Raising a lower bound with many small moment matrices: 9 electrons in 7 orbitals of Cl···CH₃···NHCH₃ with C1 2.01 Å from Cl and 2.16 Å from N

The reacting complex Cl···CH₃···NHCH₃, with C1 2.01 Å from Cl and 2.16 Å from N, in a straight line. Bond lengths in Å: N–C7 1.45. We keep 9 electrons in 7 atom-centred combinations of ROHF/6-31G orbitals of the doublet, and freeze the other 34. They are 1 = sp(N→C7), 2 = sp(C7→N), 3 = p(C1→Cl), 4 = sp(Cl→C1), 5 = p(Cl), 6 = p′(Cl), 7 = p(N).

Let a_p and b_p remove an up and a down electron from orbital p, and E_pq = a_p†a_q + b_p†b_q. Then H = Σ h_pq E_pq + ½ Σ (pq|rs) (E_pq E_rs − δ_qr E_ps) is defined by these rounded integrals, with h_pq = h_qp and (pq|rs) = (qp|rs) = (rs|pq). Any others are set to zero. That can drop small repulsion integrals. With that and the rounding, this H is only a model of the active space. Energies are in millihartree.
h11 = −2671, h22 = −2082, h33 = −2443, h44 = −3222, h55 = −3001, h66 = −3001, h77 = −2384, h12 = −483, h13 = −17, h14 = 13, h17 = −26, h23 = 2, h24 = 7, h27 = −13, h34 = −233, h35 = 1, h37 = 54, h45 = 1, h47 = 15, h57 = 1, h67 = 1
(11|11) = 931, (11|22) = 506, (11|33) = 239, (11|44) = 137, (11|55) = 123, (11|66) = 123, (11|77) = 680, (22|22) = 766, (22|33) = 187, (22|44) = 120, (22|55) = 111, (22|66) = 111, (22|77) = 387, (33|33) = 669, (33|44) = 341, (33|55) = 268, (33|66) = 268, (33|77) = 249, (44|44) = 595, (44|55) = 485, (44|66) = 485, (44|77) = 140, (55|55) = 520, (55|66) = 463, (55|77) = 125, (66|66) = 521, (66|77) = 125, (77|77) = 665
(12|12) = 14, (13|13) = 2, (17|17) = 65, (27|27) = 3, (34|34) = 10, (37|37) = 2, (45|45) = 39, (46|46) = 39, (56|56) = 29
(11|12) = 10, (11|14) = −3, (11|17) = −5, (11|23) = 2, (11|27) = 2, (11|34) = −11, (11|37) = 11, (11|47) = −5, (22|12) = 21, (22|14) = −2, (22|17) = −2, (22|24) = 2, (22|27) = 3, (22|34) = −5, (22|37) = 2, (33|17) = 11, (33|23) = 3, (33|27) = 6, (33|37) = 10, (33|47) = −3, (44|17) = 4, (44|27) = 2, (44|34) = 18, (44|37) = 3, (44|47) = −3, (55|17) = 3, (55|27) = 2, (55|34) = 6, (55|37) = 2, (55|47) = −2, (66|17) = 3, (66|27) = 2, (66|34) = 6, (66|37) = 2, (66|47) = −2, (77|12) = −4, (77|13) = −2, (77|17) = −5, (77|23) = 2, (77|34) = −11, (77|37) = 7, (77|47) = −5
(13|17) = 3, (17|27) = 4, (17|37) = 2, (17|47) = −3, (35|45) = 2, (36|46) = 2

E₀ is the lowest energy of this finite-basis H for 9 electrons with total spin 1/2. ⟨H⟩ is linear in the moments γ_pq = ⟨E_pq⟩ and Γ(pq|rs) = ⟨E_pq E_rs⟩ − δ_qr γ_ps, the spin-free one- and two-electron reduced density matrices (RDMs). As H is real, we can take the state to be real, with γ_pq = γ_qp and Γ(pq|rs) = Γ(rs|pq) = Γ(qp|sr). Minimizing ⟨H⟩ over all values of the moments that meet a chosen set of necessary conditions is a semidefinite program, and gives a lower bound (the variational 2-RDM method, or bootstrap).

Our operators are the excitations E_pq, the triplet excitations M_pq = √6 b_p†a_q, the singlet pairs S_pq = b_q a_p + b_p a_q, the triplet pairs T_pq = √6 a_q a_p, the hole pairs S† and T†, and c_p = √2 a_p and c†. The square roots only clear fractions. Averaging a state over all directions of its spin leaves γ and Γ unchanged, so we always do so, for trial states too. Then γ and Γ determine the averages of our operators' products, through ⟨a_p†a_q⟩ = γ_pq/2, ⟨a_p†b_r†b_s a_q⟩ = [2Γ(pq|rs) + Γ(ps|rq)]/6 and ⟨a_p†a_r†a_s a_q⟩ = [Γ(pq|rs) − Γ(ps|rq)]/6, and the same with a and b exchanged.

The N-representability conditions that we impose are:
- Sum rules, two for the number of electrons and one for the total spin: Σ γ_pp = 9, Σ_r Γ(pq|rr) = 8γ_pq and Σ Γ(pq|qp) = −24.
- The square O†O has ⟨O†O⟩ ≥ 0 for every real combination O of the operators in a chosen basis, so that their moment matrix ⟨A†B⟩ is positive semidefinite. It has a block for each type of operator, and the constant 1 counts as type E. Complete blocks give the P (S, T), Q (S†, T†) and G (E, M) conditions.

For a cubic operator O, the three-body terms cancel in the anticommutator {O†, O} = O†O + OO†, which we take as its square. So ⟨{O†, O}⟩ ≥ 0 is one more condition on the same moments (Erdahl). Cubic operators in the basis get blocks of their own, with entries ⟨{A†, B}⟩. The blocks Ec and Ma hold the products E_pq c_r (spin 1/2) and M_pq a_r (spin 3/2), and if complete they give the T2 condition. Sc and Ta hold S_pq c_r (spin 1/2) and T_pq a_r (spin 3/2), and give T1. Not all are independent, as S_pq c_r + S_qr c_p + S_rp c_q = 0.

This H is small enough to diagonalize, so we do that first. To make a trial state, we take the main kets of the exact lowest state, and optimize and round their amplitudes. This trial state, which we don't normalize, gives an upper bound. In its kets, pq creates the singlet pair a_p†b_q† + a_q†b_p†, pp creates a_p†b_p†, and a lone p creates a_p†.
ψ = 500|12 44 55 66 7⟩ + 475|11 44 55 66 7⟩ + 400|12 34 55 66 7⟩ + 371|11 34 55 66 7⟩ + 342|22 44 55 66 7⟩ + 280|22 34 55 66 7⟩ + 200|12 33 55 66 7⟩ + 183|11 33 55 66 7⟩ + 141|22 33 55 66 7⟩ − 95|11 44 55 66 3⟩ − 81|12 44 55 66 3⟩ + 71|11 33 55 66 4⟩ + 62|12 33 55 66 4⟩ + 57|12 55 66 77 4⟩ + 49|11 55 66 77 4⟩ − 48|22 44 55 66 3⟩ + 47|22 55 66 77 4⟩ + 38|22 33 55 66 4⟩ + 34|17 44 55 66 2⟩ + 28|12 55 66 77 3⟩ + 28|17 34 55 66 2⟩ − 24|12 37 55 66 4⟩ − 23|11 37 55 66 4⟩ + 23|11 55 66 77 3⟩ + 23|22 55 66 77 3⟩ − 17|22 37 55 66 4⟩ + 15|13 44 55 66 7⟩ + 15|23 44 55 66 7⟩ + 14|17 33 55 66 2⟩ − 9|11 24 55 66 7⟩ − 9|11 44 55 66 2⟩ − 9|24 33 55 66 7⟩ − 8|11 34 55 66 2⟩ + 8|14 22 55 66 7⟩ − 8|14 33 55 66 7⟩ + 7|22 34 55 66 1⟩ + 7|22 44 55 66 1⟩ − 6|12 33 44 55 7⟩ − 6|12 33 44 66 7⟩ − 5|11 23 55 66 7⟩ − 5|11 33 44 55 7⟩ − 5|11 33 44 66 7⟩ + 5|13 22 55 66 7⟩ + 5|44 55 66 77 3⟩ − 4|11 33 55 66 2⟩ − 4|22 33 44 55 7⟩ − 4|22 33 44 66 7⟩ + 4|22 33 55 66 1⟩ − 4|33 55 66 77 4⟩ − 3|44 55 66 77 1⟩
Its energy is U ≈ −15828.809, and its correlation energy, counted from the determinant of its most occupied natural orbitals, is 31. The orbitals hold 1.12, 0.88, 0.68, 1.34, 2.00, 2.00 and 0.99 electrons, each rounded separately. By the gap we mean U minus the lower bound, and by a gain or loss a rise or fall of the lower bound. We also use E₀ to judge our progress and decide when to stop.

We start with every linear and quadratic operator in the basis. The bound is then −15832.13.

Small matrices are cheaper than large ones, so instead of enlarging that basis we now choose small sets of operators of one type, and require each set's own moment matrix to be positive semidefinite. Sets may overlap. A step can start a new set, extend one, or merge two, and its cost is the number of new entries below the diagonal. At each step we look for moves that would rule out the current minimizer, and shortlist them by cheap estimates that use ψ. We try each candidate by solving again, and keep the one that gains most for its cost. Those that we show or work through are picked afterwards: the best of each sort of move, and a random sample of the others. Choices are made before rounding, and ties or very near ties are broken arbitrarily. Gains, losses and computed bounds follow from the rounded gaps, so a very small gain or loss shows as zero. Moments, matrix entries, weights and other diagnostics are each rounded from unrounded values, so they can disagree in the last digits, or show as zero when small. Numbers are computed in floating point unless they are called proved. Proved bounds are rounded outwards, and the windows between them come from the printed numbers, as do percentages. By the minimizer we mean the optimal moments, taken near their analytic centre if they aren't unique.

Steps 1 to 3, showing only what we keep:
step | gap | choice | cost | gain
1 | 3.32 | start {M11a2, M72a7} | 1 | 0.90
2 | 2.415 | start {S12c7, S17c2} | 1 | 0.193
3 | 2.222 | start {M11a7, M22a7} | 1 | 0.651

The dual solution is a certificate: it writes ⟨H⟩ as the bound plus nonnegative terms, such as weighted squares. A term's slack is its value in ψ, so the slacks add up to the gap and show where the bound, or ψ, falls short. In a tight certificate, an operator's square can therefore have a large weight only if the operator nearly annihilates ψ. A certificate's split into squares isn't unique, so squares that we quote in different places can come from different splits.

Step 4. The gap is 1.571. We try 24 candidates, and show 8.
Slack in each block or other part of the certificate, leaving out any that rounds to zero: E 0.60, M 0.33, S 0.11, S† 0.24, T† 0.01, Ma 0.17, Sc 0.11.
The off-diagonal moments that lower the minimizer's energy most, relative to ψ, are γ37 = −0.170 (−0.162 in ψ; coefficient 108 in ⟨H⟩, counting every term with this moment), γ13 = 0.041 (0.026 in ψ; coefficient −34 in ⟨H⟩), γ17 = 0.020 (0.010 in ψ; coefficient −52 in ⟨H⟩) and Γ(11|37) = −0.200 (−0.187 in ψ; coefficient 22 in ⟨H⟩).
candidate | a violated O | ⟨{O†, O}⟩ | in ψ | cost | gain
add M23a7 to {M11a7, M22a7} | M22a7 + 0.93 M11a7 + 0.04 M23a7 | −0.0018 | 0.0021 | 2 | 0.062
add M72a7 to {M11a7, M22a7} | M22a7 + 0.93 M11a7 + 0.02 M72a7 | −0.00086 | 0.0028 | 2 | 0.037
add S27c4 to {S12c7, S17c2} | S17c2 + 0.45 S12c7 + 0.03 S27c4 | −0.0012 | 0.00055 | 2 | 0.118
start {E71c2, E71c4, E72c1, E72c3} | E71c2 − 0.8 E72c1 + 0.2 E71c4 − 0.2 E72c3 | −0.0060 | 0.0086 | 6 | 0.083
start {S17c2, S17c3, S27c1} | S17c2 − 0.8 S27c1 + 0.07 S17c3 | −0.0036 | 0.0019 | 3 | 0.099
start {S17c2, S27c1, S37c2, S47c1} | S17c2 − 0.8 S27c1 + 0.3 S37c2 − 0.3 S47c1 | −0.020 | 0.019 | 6 | 0.116
start {T12a7, T13a7} | T12a7 + 0.04 T13a7 | −0.00092 | 0.00032 | 1 | 0.015
start {T13a7, T34a7} | T34a7 − 0.05 T13a7 | −0.0018 | 0.0014 | 1 | 0.008
We add S27c4 to {S12c7, S17c2}.

Step 5. The gap is 1.453. We try 20 candidates, and show 5.
Terms with most slack, taking at most one from each block: the square of E22 + 0.66 E11 + 0.45 E77 − 1.87 + … with weight 487 has 0.22; the square of M22a7 + 0.93 M11a7 with weight 62 has 0.18; the square of M43 − 0.94 M44 − 0.51 M34 + 0.18 M22 + … with weight 45 has 0.14.
The minimizer has Γ(17|72) = −0.4766 (−0.4739 in ψ; coefficient 8 in ⟨H⟩) and Γ(27|72) = −0.369 (−0.373 in ψ; coefficient 3 in ⟨H⟩). For A = M22a7, B = M11a7, C = M12a7 and D = M21a7,
⟨{A†, A}⟩ = 3γ22 − 3Γ(22|22) − Γ(22|77) − 2Γ(27|72) = 1.608
⟨{A†, B}⟩ = −Γ(11|22) − 2Γ(12|21) = −1.7289, ⟨{B†, B}⟩ = 3γ11 − 3Γ(11|11) − Γ(11|77) − 2Γ(17|71) = 1.858
⟨{A†, C}⟩ = 3γ12 − 3Γ(12|22) − 2Γ(12|77) − Γ(17|72) = 0.2395, ⟨{B†, C}⟩ = −3Γ(11|12) + Γ(12|77) − Γ(17|72) = −0.245, ⟨{C†, C}⟩ = 3γ11 − 2Γ(11|22) − 2Γ(11|77) − Γ(12|21) − Γ(17|71) + Γ(22|77) − Γ(27|72) = 1.281
⟨{A†, D}⟩ = −3Γ(12|22) + Γ(12|77) − Γ(17|72) = 0.1997, ⟨{B†, D}⟩ = 3γ12 − 3Γ(11|12) − 2Γ(12|77) − Γ(17|72) = −0.206, ⟨{C†, D}⟩ = −3Γ(12|12) = −1.199, ⟨{D†, D}⟩ = 3γ22 − 2Γ(11|22) + Γ(11|77) − Γ(12|21) − Γ(17|71) − 2Γ(22|77) − Γ(27|72) = 1.239
So O = A + 0.8B − 0.7C − 0.7D has ⟨{O†, O}⟩ = −0.019, against 0.0074 in ψ.
candidate | a violated O | ⟨{O†, O}⟩ | in ψ | cost | gain
merge {M11a2, M72a7} and {M11a7, M22a7} | M22a7 + 0.93 M11a7 + 0.02 M72a7 | −0.00083 | 0.0028 | 4 | 0.039
add M23a7 to {M11a7, M22a7} | M22a7 + 0.93 M11a7 + 0.05 M23a7 | −0.0034 | 0.0026 | 2 | 0.123
start {M11a7, M12a7, M21a7, M22a7} | M22a7 + 0.8 M11a7 − 0.7 M12a7 − 0.7 M21a7 | −0.019 | 0.0074 | 6 | 0.029
start {T12a7, T13a4, T13a7} | T12a7 − 0.4 T13a4 + 0.1 T13a7 | −0.0049 | 0.0018 | 3 | 0.128
start {T12a7, T13a7} | T12a7 + 0.05 T13a7 | −0.0027 | 0.00083 | 1 | 0.128
We start {T12a7, T13a7}.

Step 6. The gap is 1.325. We try 20 candidates, and show 5.
The minimizer has Γ(17|73) = −0.048 (−0.014 in ψ; coefficient 4 in ⟨H⟩). For A = S17c2, B = S12c7 and C = S37c2,
⟨{A†, A}⟩ = 4 − 2γ11 − 2γ22 − 2γ77 + Γ(11|22) + 2Γ(11|77) + 2Γ(17|71) + Γ(22|77) = 0.4595
⟨{A†, B}⟩ = −2 + γ11 + γ22 + γ77 − Γ(11|22) − Γ(11|77) − Γ(12|21) − Γ(17|71) + Γ(27|72) = −1.0291, ⟨{B†, B}⟩ = 4 − 2γ11 − 2γ22 − 2γ77 + 2Γ(11|22) + Γ(11|77) + 2Γ(12|21) + Γ(22|77) = 2.309
⟨{A†, C}⟩ = −2γ13 + Γ(13|22) + 2Γ(13|77) + 2Γ(17|73) = −0.068, ⟨{B†, C}⟩ = γ13 − Γ(12|23) − Γ(13|22) − Γ(13|77) − Γ(17|73) = 0.018, ⟨{C†, C}⟩ = 4 − 2γ22 − 2γ33 − 2γ77 + Γ(22|33) + Γ(22|77) + 2Γ(33|77) + 2Γ(37|73) = 1.18
So O = A + 0.44B + 0.05C has ⟨{O†, O}⟩ = −0.0021, against 0.0027 in ψ.
candidate | a violated O | ⟨{O†, O}⟩ | in ψ | cost | gain
add S23c7 to {S12c7, S17c2, S27c4} | S17c2 + 0.45 S12c7 − 0.03 S23c7 + 0.03 S27c4 | −0.00080 | 0.0014 | 3 | 0.044
add S37c1 to {S12c7, S17c2, S27c4} | S17c2 + 0.45 S12c7 − 0.05 S37c1 | −0.0018 | 0.0014 | 3 | 0.131
add S37c2 to {S12c7, S17c2, S27c4} | S17c2 + 0.44 S12c7 + 0.05 S37c2 | −0.0021 | 0.0027 | 3 | 0.079
add S77c2 to {S12c7, S17c2, S27c4} | S17c2 + 0.44 S12c7 + 0.2 S77c2 | −0.0026 | 0.0028 | 3 | 0.191
start {T24a7, T34a7} | T34a7 − 0.05 T24a7 | −0.0029 | 0.0012 | 1 | 0.018
We add S77c2 to {S12c7, S17c2, S27c4}.

Step 7. The gap is 1.134. We try 18 candidates, and show 7.
Slack by part: E 0.48, M 0.31, S 0.08, S† 0.19, Sc 0.05, Ta 0.02.
The minimizer has Γ(47|74) = −0.718 (−0.702 in ψ; coefficient 0 in ⟨H⟩). For A = S47c3, B = S33c7 and C = S44c7,
⟨{A†, A}⟩ = 4 − 2γ33 − 2γ44 − 2γ77 + Γ(33|44) + Γ(33|77) + 2Γ(44|77) + 2Γ(47|74) = 0.402
⟨{A†, B}⟩ = 2γ34 − 2Γ(33|34) − 2Γ(34|77) − 2Γ(37|74) = 0.349, ⟨{B†, B}⟩ = 8 − 8γ33 − 4γ77 + 4Γ(33|33) + 4Γ(33|77) = 1.78
⟨{A†, C}⟩ = 2γ34 − 2Γ(34|44) + 2Γ(37|74) = −0.350, ⟨{B†, C}⟩ = 4Γ(34|34) = 1.225, ⟨{C†, C}⟩ = 8 − 8γ44 − 4γ77 + 4Γ(44|44) + 4Γ(44|77) = 1.79
So O = A − 0.6B + 0.6C has ⟨{O†, O}⟩ = −0.034, against 0.0034 in ψ.
candidate | a violated O | ⟨{O†, O}⟩ | in ψ | cost | gain
add S13c2 to {S12c7, S17c2, S27c4, S77c2} | S17c2 + 0.44 S12c7 + 0.04 S77c2 + 0.02 S13c2 + 0.015 S27c4 | −0.00028 | 0.00066 | 4 | 0.021
add S27c3 to {S12c7, S17c2, S27c4, S77c2} | S17c2 + 0.445 S12c7 − 0.02 S27c3 + 0.02 S27c4 | −0.00015 | 0.00057 | 4 | 0.028
add T34a7 to {T12a7, T13a7} | T34a7 − 0.03 T13a7 | −0.0027 | 0.00060 | 2 | 0.013
start {S33c7, S44c7, S47c3} | S47c3 − 0.6 S33c7 + 0.6 S44c7 | −0.034 | 0.0034 | 3 | 0.022
start {T13a4, T23a7, T24a7} | T13a4 − 0.2 T24a7 − 0.03 T23a7 | −0.0026 | 0.0021 | 3 | 0.004
start {T13a7, T34a7} | T34a7 − 0.03 T13a7 | −0.0027 | 0.00060 | 1 | 0.013
start {T24a7, T34a7} | T34a7 − 0.03 T24a7 | −0.0026 | 0.00049 | 1 | 0.012
We start {T13a7, T34a7}.

Step 8. The gap is 1.121. We try 18 candidates, and show 5.
Off the diagonal, the energy is lowered most by γ37 = −0.170 (−0.162 in ψ; coefficient 108 in ⟨H⟩), γ17 = 0.016 (0.010 in ψ; coefficient −52 in ⟨H⟩), Γ(11|37) = −0.199 (−0.187 in ψ; coefficient 22 in ⟨H⟩) and Γ(17|17) = −0.0031 (−0.0007 in ψ; coefficient 65 in ⟨H⟩).
candidate | a violated O | ⟨{O†, O}⟩ | in ψ | cost | gain
merge {T12a7, T13a7} and {T13a7, T34a7} | T12a7 − T34a7 + 0.06 T13a7 | −0.0023 | 0.00070 | 1 | 0.000
add S13c2 to {S12c7, S17c2, S27c4, S77c2} | S17c2 + 0.45 S12c7 + 0.06 S77c2 + 0.03 S13c2 | −0.00029 | 0.0010 | 4 | 0.030
add T12a3 to {T12a7, T13a7} | T12a7 − 0.8 T12a3 | −0.0075 | 0.0045 | 2 | 0.014
start {S11c7, S17c2, S22c7, S27c1} | S17c2 + 0.6 S11c7 − 0.6 S22c7 − 0.5 S27c1 | −0.025 | 0.0049 | 6 | 0.015
start {S33c7, S44c7, S47c3} | S47c3 − 0.6 S33c7 + 0.6 S44c7 | −0.034 | 0.0034 | 3 | 0.030
We start {S33c7, S44c7, S47c3}.

Step 9. The gap is 1.091. We try 20 candidates, and show 8.
candidate | a violated O | ⟨{O†, O}⟩ | in ψ | cost | gain
merge {T12a7, T13a7} and {T13a7, T34a7} | T12a7 − T34a7 + 0.06 T13a7 | −0.0029 | 0.00070 | 1 | 0.001
add S11c4 to {S12c7, S17c2, S27c4, S77c2} | S17c2 + 0.45 S12c7 + 0.04 S77c2 − 0.014 S11c4 + 0.01 S27c4 | −0.00031 | 0.00055 | 4 | 0.025
add S17c4 to {S12c7, S17c2, S27c4, S77c2} | S17c2 + 0.446 S12c7 + 0.04 S77c2 + 0.02 S27c4 − 0.01 S17c4 | −0.00014 | 0.00023 | 4 | 0.019
add S27c3 to {S12c7, S17c2, S27c4, S77c2} | S17c2 + 0.446 S12c7 − 0.02 S27c3 + 0.02 S27c4 | −0.00015 | 0.00055 | 4 | 0.030
add S77c4 to {S33c7, S44c7, S47c3} | S47c3 + S77c4 − 0.7 S33c7 + 0.5 S44c7 | −0.0075 | 0.0044 | 3 | 0.011
add T14a7 to {T13a7, T34a7} | T34a7 − 0.03 T13a7 − 0.02 T14a7 | −0.00093 | 0.00064 | 2 | 0.009
start {E31c2, E32c1, E71c2, E72c1} | E71c2 − 0.8 E72c1 + 0.7 E31c2 − 0.7 E32c1 | −0.026 | 0.013 | 6 | 0.006
start {T13a4, T24a7} | T13a4 − 0.2 T24a7 | −0.0026 | 0.0040 | 1 | 0.006
We add S27c3 to {S12c7, S17c2, S27c4, S77c2}.

Step 10. The gap is 1.061. We try 18 candidates, and show 8.
candidate | a violated O | ⟨{O†, O}⟩ | in ψ | cost | gain
add S77c4 to {S33c7, S44c7, S47c3} | S47c3 + S77c4 − 0.7 S33c7 + 0.5 S44c7 | −0.0064 | 0.0044 | 3 | 0.009
add S13c2 to {S12c7, S17c2, S27c3, S27c4, S77c2} | S17c2 + 0.45 S12c7 + 0.03 S13c2 + 0.02 S27c4 | −0.00035 | 0.0010 | 5 | 0.035
add T12a3 to {T12a7, T13a7} | T12a7 − 0.8 T12a3 | −0.0081 | 0.0045 | 2 | 0.012
add T14a7 to {T12a7, T13a7} | T12a7 + 0.03 T13a7 − 0.01 T14a7 | −0.00027 | 0.00015 | 2 | 0.015
start {S34c7, S37c4} | S37c4 + 0.56 S34c7 | −0.00092 | 0.0012 | 1 | 0.005
start {S34c7, S47c3} | S47c3 + 0.44 S34c7 | −0.00092 | 0.0012 | 1 | 0.005
start {T12a3, T12a7, T24a7} | T12a7 − 0.8 T12a3 + 0.04 T24a7 | −0.010 | 0.0029 | 3 | 0.009
start {T13a4, T24a7} | T13a4 − 0.2 T24a7 | −0.0030 | 0.0040 | 1 | 0.008
We start {T13a4, T24a7}.

Step 11. The gap is 1.053. We try 21 candidates, and show 7.
Terms with most slack: the square of E77 + 0.75 E22 + 0.37 E12 − 1.46 + … with weight 125 has 0.15; the square of M43 − 0.81 M44 − 0.44 M34 + 0.2 M33 + … with weight 66 has 0.13.
candidate | a violated O | ⟨{O†, O}⟩ | in ψ | cost | gain
merge {T12a7, T13a7} and {T13a7, T34a7} | T12a7 − T34a7 + 0.06 T13a7 | −0.0017 | 0.00070 | 1 | 0.000
add T12a3 to {T12a7, T13a7} | T12a7 − 0.6 T12a3 | −0.0032 | 0.0031 | 2 | 0.006
add T14a7 to {T12a7, T13a7} | T12a7 + 0.03 T13a7 − 0.01 T14a7 | −0.00028 | 0.00015 | 2 | 0.015
add T23a4 to {T13a4, T24a7} | T13a4 − 0.2 T23a4 − 0.2 T24a7 | −0.0011 | 0.0029 | 2 | 0.006
add T23a7 to {T13a4, T24a7} | T13a4 − 0.2 T24a7 − 0.03 T23a7 | −0.0015 | 0.0021 | 2 | 0.008
start {M11a7, M12a7, M21a7, M22a7} | M22a7 + 0.75 M11a7 − 0.7 M12a7 − 0.7 M21a7 | −0.019 | 0.0048 | 6 | 0.015
start {S34c7, S37c4} | S37c4 + 0.56 S34c7 | −0.00077 | 0.0012 | 1 | 0.004
We add T14a7 to {T12a7, T13a7}.

Step 12. The gap is 1.038. We try 22 candidates, and show 7.
candidate | a violated O | ⟨{O†, O}⟩ | in ψ | cost | gain
add S77c3 to {S33c7, S44c7, S47c3} | S77c3 + 0.7 S33c7 − 0.7 S47c3 − 0.6 S44c7 | −0.0056 | 0.0041 | 3 | 0.013
add S77c4 to {S33c7, S44c7, S47c3} | S47c3 + S77c4 − 0.7 S33c7 + 0.5 S44c7 | −0.0072 | 0.0044 | 3 | 0.011
add S13c2 to {S12c7, S17c2, S27c3, S27c4, S77c2} | S17c2 + 0.45 S12c7 + 0.04 S77c2 + 0.03 S13c2 + 0.01 S27c4 | −0.00031 | 0.00085 | 5 | 0.027
add S13c4 to {S12c7, S17c2, S27c3, S27c4, S77c2} | S17c2 + 0.45 S12c7 + 0.03 S77c2 + 0.025 S13c4 + 0.02 S27c4 | −0.00020 | 0.00051 | 5 | 0.019
add S34c1 to {S12c7, S17c2, S27c3, S27c4, S77c2} | S17c2 + 0.446 S12c7 + 0.04 S77c2 + 0.01 S27c4 − 0.01 S34c1 | −0.00017 | 0.00040 | 5 | 0.019
start {S34c7, S37c4} | S37c4 + 0.56 S34c7 | −0.00061 | 0.0012 | 1 | 0.002
start {T12a3, T12a7} | T12a7 − 0.7 T12a3 | −0.0036 | 0.0037 | 1 | 0.001
We add S13c2 to {S12c7, S17c2, S27c3, S27c4, S77c2}.

Step 13. The gap is 1.011. We try 20 candidates, and show 5.
The minimizer has Γ(12|37) = −0.188 (−0.170 in ψ; coefficient 0 in ⟨H⟩). For A = T13a4, B = T24a7 and C = T23a7,
⟨{A†, A}⟩ = 6 − 3γ11 − 3γ33 − 3γ44 + Γ(11|33) + Γ(11|44) − Γ(13|31) − Γ(14|41) + Γ(33|44) − Γ(34|43) = 0.0534
⟨{A†, B}⟩ = −Γ(12|37) + Γ(17|32) = 0.2743, ⟨{B†, B}⟩ = 6 − 3γ22 − 3γ44 − 3γ77 + Γ(22|44) + Γ(22|77) − Γ(24|42) − Γ(27|72) + Γ(44|77) − Γ(47|74) = 1.409
⟨{A†, C}⟩ = Γ(12|47) − Γ(17|42) = 0.008, ⟨{B†, C}⟩ = −3γ34 + Γ(22|34) − Γ(23|42) + Γ(34|77) − Γ(37|74) = −0.20, ⟨{C†, C}⟩ = 6 − 3γ22 − 3γ33 − 3γ77 + Γ(22|33) + Γ(22|77) − Γ(23|32) − Γ(27|72) + Γ(33|77) − Γ(37|73) = 1.43
So O = A − 0.2B − 0.03C has ⟨{O†, O}⟩ = −0.0016, against 0.0021 in ψ.
candidate | a violated O | ⟨{O†, O}⟩ | in ψ | cost | gain
add S77c3 to {S33c7, S44c7, S47c3} | S77c3 + 0.7 S33c7 − 0.7 S47c3 − 0.6 S44c7 | −0.0064 | 0.0041 | 3 | 0.014
add T23a7 to {T13a4, T24a7} | T13a4 − 0.2 T24a7 − 0.03 T23a7 | −0.0016 | 0.0021 | 2 | 0.003
add T23a4 to {T12a7, T13a7, T14a7} | T12a7 + 0.8 T23a4 − 0.1 T14a7 | −0.0055 | 0.0043 | 3 | 0.003
start {M31a4, M31a7, M32a3, M32a4} | M31a4 − 0.7 M32a3 − 0.6 M32a4 − 0.1 M31a7 | −0.023 | 0.063 | 6 | 0.006
start {S34c7, S37c4} | S37c4 + 0.56 S34c7 | −0.00080 | 0.0012 | 1 | 0.004
We add S77c3 to {S33c7, S44c7, S47c3}.

Step 14. The gap is 0.997. We try 19 candidates, and show 7.
The minimizer has Γ(34|73) = −0.159 (−0.150 in ψ; coefficient 0 in ⟨H⟩) and Γ(47|74) = −0.715 (−0.702 in ψ; coefficient 0 in ⟨H⟩). For A = S47c3, B = S77c3, C = S34c7 and D = S44c7,
⟨{A†, A}⟩ = 4 − 2γ33 − 2γ44 − 2γ77 + Γ(33|44) + Γ(33|77) + 2Γ(44|77) + 2Γ(47|74) = 0.4063
⟨{A†, B}⟩ = −4γ47 + 2Γ(33|47) + 4Γ(47|77) = −0.1322, ⟨{B†, B}⟩ = 8 − 4γ33 − 8γ77 + 4Γ(33|77) + 4Γ(77|77) = 0.0578
⟨{A†, C}⟩ = −2 + γ33 + γ44 + γ77 − Γ(33|44) − Γ(34|43) + Γ(37|73) − Γ(44|77) − Γ(47|74) = −0.9243, ⟨{B†, C}⟩ = 2γ47 − 2Γ(33|47) − 2Γ(34|73) − 2Γ(47|77) = 0.3096, ⟨{C†, C}⟩ = 4 − 2γ33 − 2γ44 − 2γ77 + 2Γ(33|44) + Γ(33|77) + 2Γ(34|43) + Γ(44|77) = 2.098
⟨{A†, D}⟩ = 2γ34 − 2Γ(34|44) + 2Γ(37|74) = −0.336, ⟨{B†, D}⟩ = −4Γ(34|74) = −0.025, ⟨{C†, D}⟩ = −4γ34 + 4Γ(34|44) + 2Γ(34|77) = 0.765, ⟨{D†, D}⟩ = 8 − 8γ44 − 4γ77 + 4Γ(44|44) + 4Γ(44|77) = 1.79
So O = A − B + 0.6C − 0.1D has ⟨{O†, O}⟩ = −0.0086, against 0.0046 in ψ.
candidate | a violated O | ⟨{O†, O}⟩ | in ψ | cost | gain
add S34c7 to {S33c7, S44c7, S47c3, S77c3} | S47c3 − S77c3 + 0.6 S34c7 − 0.1 S44c7 | −0.0086 | 0.0046 | 4 | 0.055
start {M11a7, M12a7, M21a7, M22a7} | M22a7 + 0.75 M11a7 − 0.7 M12a7 − 0.7 M21a7 | −0.018 | 0.0048 | 6 | 0.014
start {S33c1, S34c2, S44c1, S44c2} | S34c2 − 0.8 S44c1 − 0.5 S33c1 + 0.3 S44c2 | −0.043 | 0.10 | 6 | 0.006
start {S34c1, S34c2, S44c1, S44c2} | S44c2 − 0.9 S44c1 + 0.5 S34c2 − 0.4 S34c1 | −0.047 | 0.11 | 6 | 0.006
start {S34c7, S37c4} | S37c4 + 0.56 S34c7 | −0.00091 | 0.0012 | 1 | 0.005
start {S34c7, S47c3} | S47c3 + 0.44 S34c7 | −0.00091 | 0.0012 | 1 | 0.005
start {S37c4, S47c3} | S47c3 − 0.8 S37c4 | −0.0028 | 0.0033 | 1 | 0.005
We add S34c7 to {S33c7, S44c7, S47c3, S77c3}.

Step 15. The gap is 0.942. We try 19 candidates, and show 9.
candidate | a violated O | ⟨{O†, O}⟩ | in ψ | cost | gain
merge {T13a7, T34a7} and {T12a7, T13a7, T14a7} | T34a7 − 0.8 T12a7 − 0.05 T13a7 − 0.01 T14a7 | −0.0021 | 0.00055 | 2 | 0.012
add T24a7 to {T13a7, T34a7} | T34a7 − 0.04 T24a7 | −0.00067 | 0.00071 | 2 | 0.014
add T13a7 to {T13a4, T24a7} | T13a4 − 0.3 T24a7 + 0.1 T13a7 | −0.0019 | 0.0053 | 2 | 0.004
start {M11a7, M12a7, M21a7, M22a7} | M22a7 + 0.75 M11a7 − 0.7 M12a7 − 0.7 M21a7 | −0.015 | 0.0048 | 6 | 0.008
start {M31a3, M41a3, M42a3, M72a3} | M42a3 + 0.7 M31a3 + 0.6 M41a3 − 0.1 M72a3 | −0.029 | 0.060 | 6 | 0.007
start {S11c7, S17c2, S22c7, S27c1} | S17c2 + 0.6 S11c7 − 0.6 S22c7 − 0.5 S27c1 | −0.026 | 0.0049 | 6 | 0.011
start {T12a3, T12a7} | T12a7 + 0.7 T12a3 | −0.0033 | 0.0029 | 1 | 0.001
start {T12a7, T24a7} | T12a7 + 0.03 T24a7 | −0.00017 | 0.00021 | 1 | 0.001
start {T24a7, T34a7} | T34a7 − 0.04 T24a7 | −0.00067 | 0.00071 | 1 | 0.014
We start {T24a7, T34a7}.

Steps 16 to 33, showing only what we keep:
step | gap | choice | cost | gain
16 | 0.928 | add S33c2 to {S12c7, S13c2, S17c2, S27c3, S27c4, S77c2} | 6 | 0.025
17 | 0.903 | add T23a7 to {T13a4, T24a7} | 2 | 0.005
18 | 0.898 | start {S11c7, S17c2, S22c7, S27c1} | 6 | 0.014
19 | 0.884 | add S13c7 to {S12c7, S13c2, S17c2, S27c3, S27c4, S33c2, S77c2} | 7 | 0.027
20 | 0.857 | start {T12a3, T12a7} | 1 | 0.005
21 | 0.852 | add T14a7 to {T24a7, T34a7} | 2 | 0.006
22 | 0.846 | add S47c2 to {S33c7, S34c7, S44c7, S47c3, S77c3} | 5 | 0.015
23 | 0.831 | merge {T12a7, T13a7, T14a7} and {T12a3, T12a7} | 2 | 0.003
24 | 0.828 | add S11c3 to {S33c7, S34c7, S44c7, S47c2, S47c3, S77c3} | 6 | 0.010
25 | 0.818 | add T14a7 to {T13a4, T23a7, T24a7} | 3 | 0.006
26 | 0.812 | add T12a3 to {T13a4, T14a7, T23a7, T24a7} | 4 | 0.010
27 | 0.802 | start {T12a7, T23a4, T23a7} | 3 | 0.003
28 | 0.799 | add S22c1 to {S12c7, S13c2, S13c7, S17c2, S27c3, S27c4, S33c2, S77c2} | 8 | 0.008
29 | 0.791 | merge {T14a7, T24a7, T34a7} and {T12a3, T12a7, T13a7, T14a7} | 6 | 0.008
30 | 0.783 | merge {T12a3, T13a4, T14a7, T23a7, T24a7} and {T12a3, T12a7, T13a7, T14a7, T24a7, T34a7} | 6 | 0.012
31 | 0.771 | add T34a7 to {T12a7, T23a4, T23a7} | 3 | 0.005
32 | 0.766 | add S23c7 to {S12c7, S13c2, S13c7, S17c2, S22c1, S27c3, S27c4, S33c2, S77c2} | 9 | 0.012
33 | 0.754 | add S77c2 to {S11c7, S17c2, S22c7, S27c1} | 4 | 0.004

We stop here to keep the program small. We end with 8 sets and 113 entries, for which the bound is −15829.559 and the gap is 0.750:
set | loss if removed
M11a2, M72a7 | 0.000
M11a7, M22a7 | 0.000
S11c3, S33c7, S34c7, S44c7, S47c2, S47c3, S77c3 | 0.171
S12c7, S13c2, S13c7, S17c2, S22c1, S23c7, S27c3, S27c4, S33c2, S77c2 | 0.174
S11c7, S17c2, S22c7, S27c1, S77c2 | 0.043
T13a7, T34a7 | 0.000
T12a3, T12a7, T13a4, T13a7, T14a7, T23a7, T24a7, T34a7 | 0.339
T12a7, T23a4, T23a7, T34a7 | 0.009
Merging all the sets of each type would take 232 entries and leave a gap of 0.704.

Completing every cubic block would leave a gap of 0.161.

The sum-of-squares certificate for the conditions that we chose, rounded to rational numbers and verified in exact arithmetic, proves E₀ ≥ −15829.559. These are some of its main squares:
weight | operator | slack
411 | E11 − 0.5 E12 + 0.38 E21 − 1.23 + … | 0.07
188 | E22 + 0.47 E12 − 0.37 E21 − 0.91 + … | 0.06
78 | S12† + 0.73 S11† + 0.49 S22† + 0.12 S77† + … | 0.02
60 | M43 − 0.72 M44 − 0.49 M34 + 0.35 M33 + … | 0.06
252 | S17c2 + 0.45 S12c7 + … | 0.07
34 | S47c3 + 0.48 S34c7 − 0.35 S77c3 − 0.05 S33c7 + … | 0.02
The operator M43 + 0.7 M33 puts an electron into the bonding combination of sp(Cl→C1) and p(C1→Cl), φ4 + 0.7φ3 (where φ_p is orbital p), which already holds 1.97 electrons. So its square averages to only 0.084 in ψ, against 0.40 for M43 alone.
To see why S17c2 and S12c7 go together, note that S17c2|12 34 55 66 7⟩ = −0.5 S12c7|12 34 55 66 7⟩ and S17c2|17 34 55 66 2⟩ = S12c7|12 34 55 66 7⟩. In ψ, |12 34 55 66 7⟩ and |17 34 55 66 2⟩ have amplitudes 400 and 28, so they cancel in S17c2 + 0.43 S12c7. Its square averages to 0.0015 in ψ, against 0.46 for S17c2 alone.
Note that S47c3|12 34 55 66 7⟩ = −0.5 S34c7|12 34 55 66 7⟩ and S47c3|12 37 55 66 4⟩ = −0.5 S34c7|12 34 55 66 7⟩. In ψ, |12 34 55 66 7⟩ and |12 37 55 66 4⟩ have amplitudes 400 and −24, so they cancel in S47c3 + 0.47 S34c7. Its square averages to 0.0012 in ψ, against 0.43 for S47c3 alone.

With the trial state, we have proved −15829.559 ≤ E₀ ≤ −15828.808, a window of 0.751, or 2.4% of ψ's correlation energy. Our earlier diagonalization gave E₀ ≈ −15828.877, so the lower bound is off by 0.682 and the upper by 0.069.